O(8) quantum rotors on the zigzag chain

Each site of the infinite zigzag chain (short bonds join i to i + 1, and long bonds i to i + 2) has a unit vector n with 8 components, whose squared angular momentum L² has levels l(l + 6). A site has 2 short bonds and 2 long bonds.
H = ½ Σ L_i² − 100 Σ_short n_i·n_j − 25 Σ_long n_i·n_j.
Bound the ground-state energy per site, e.

Bounds are rounded outwards (lower ones down, upper ones up). Gaps come from the printed bounds.

Write the coupling as −125n·γn, where the matrix γ has 0.4 on short bonds and 0.1 on long bonds. Then −1 ≤ γ ≤ 1, and dropping L² gives e ≥ −125. Next give each bond the share |γ_ij| of its ends' kinetic energy. Its ground state is rotation invariant, and there it is |γ_ij| times the pendulum L² − 250 cos θ, with cos θ = n_i·n_j, which is tridiagonal on the zonal harmonics C_l, since cos θ C_l = ((l + 6)C_(l+1) + l C_(l−1))/(2l + 6). Its off-diagonal entries are negative, so putting any positive numbers in place of the C_l bounds it by the least ratio of a row's value to its C_l. Successive ratios C_l/C_(l−1) = 0.718, 0.656, 0.599, 0.547, 0.501, 0.46, 0.425, 0.399, 0.401, 0.517, 1, 1, … give at least −180.08. The shares add up to ½ per site, so e ≥ −90.040.

Completing a square gives L_i² ≥ div F_i − F_i² for any tangent field F_i. For a matrix B = b(γ), let F_i be the part of (Bn)_i tangent to the sphere, and s = n_i·(Bn)_i. Then L_i² ≥ 7(B_ii − s) + s² − (Bn)_i², and s² − 7s ≥ −49/4. What is left of H is a quadratic form in unit vectors, which its extreme eigenvalue bounds, so
e ≥ (7/2) tr b − 49/8 − ½ max(b² + 250γ),
with the trace taken per site and the maximum over −1 ≤ γ ≤ 1. Closed walks, with steps u = 0.4 and v = 0.1, give tr γ² = 2u² + 2v² = 0.34, tr γ³ = 6u²v = 0.096, tr γ⁴ = 6u⁴ + 24u²v² + 6v⁴ = 0.1926, tr γ⁵ = 40u⁴v + 60u²v³ = 0.112 and tr γ⁶ = 20u⁶ + 210u⁴v² + 180u²v⁴ + 20v⁶ = 0.13858, while tr γ = 0.
b = 12.17 − 10.27γ has tr b = 12.17 and b² + 250γ = 148.1089 + 0.0282γ + 105.4729γ² ≤ 253.61, so e ≥ −90.335.
b = 15.49 − 9.9γ − 4.54γ² has tr b = 13.9464 and b² + 250γ = 239.9401 − 56.702γ − 42.6392γ² + 89.892γ³ + 20.6116γ⁴ ≤ 251.103, so e ≥ −82.865.
b = 15.8 − 8.44γ − 4.16γ² − 2.29γ³ has tr b = 14.16576 and b² + 250γ = 249.64 − 16.704γ − 60.2224γ² − 2.1432γ³ + 55.9608γ⁴ + 19.0528γ⁵ + 5.2441γ⁶ ≤ 250.829, so e ≥ −81.960.
The spherical model's b = √(250 − 250γ) has tr b ≥ 14.613716 by Gauss quadrature, so e ≥ −79.977, which is the spin-wave energy less 49/8.

From above, independent rotors with |ψ|² = exp(κ cos θ) have ⟨cos θ⟩ = m(κ) = I₄(κ)/I₃(κ) and energy (7/8)κm − 125m². At κ = 28, m = 0.880773 and e ≤ −75.391. If |ψ|² is the distribution of the directions of correlated Gaussian vectors, the bound is only −74.595.

The table collects the lower bounds, by the degree of b. Gaps to −75.391 are relative to the best trial state's zero-point energy, −75.391 + 125 = 49.609.
method | e ≥ | gap | seconds
single bonds | −90.040 | 30% | –
degree 1 | −90.335 | 30% | 0.006
degree 2 | −82.865 | 15% | 0.008
degree 3 | −81.960 | 13% | 0.01
degree 5 | −80.746 | 11% | 0.03
degree 8 | −80.258 | 9.8% | 0.1
square root | −79.977 | 9.2% | 0.2
So −79.977 ≤ e ≤ −75.391. Second-order perturbation theory gives −(10000 + 625)/56 ≈ −189.732, below the proved floor. Spin waves give −125 + 7/2 × 14.614 ≈ −73.85, above a trial state.

With N components, the coupling scaled as N(N − 1), and the better lower bound's gap relative to the size of the upper bound:
N | factor | e ≥ (bonds) | e ≥ (square root) | e ≤ | state | gap
2 | 1/28 | −3.443 | −3.209 | −3.031 | product | 5.9%
3 | 3/28 | −10.00 | −9.11 | −8.59 | product | 6.1%
5 | 5/14 | −32.55 | −29.18 | −27.51 | product | 6.1%
9 | 9/7 | −115.49 | −102.44 | −96.55 | product | 6.1%
16 | 30/7 | −382.12 | −336.94 | −325.79 | Gaussian | 3.4%
32 | 124/7 | −1572.40 | −1381.06 | −1358.16 | Gaussian | 1.7%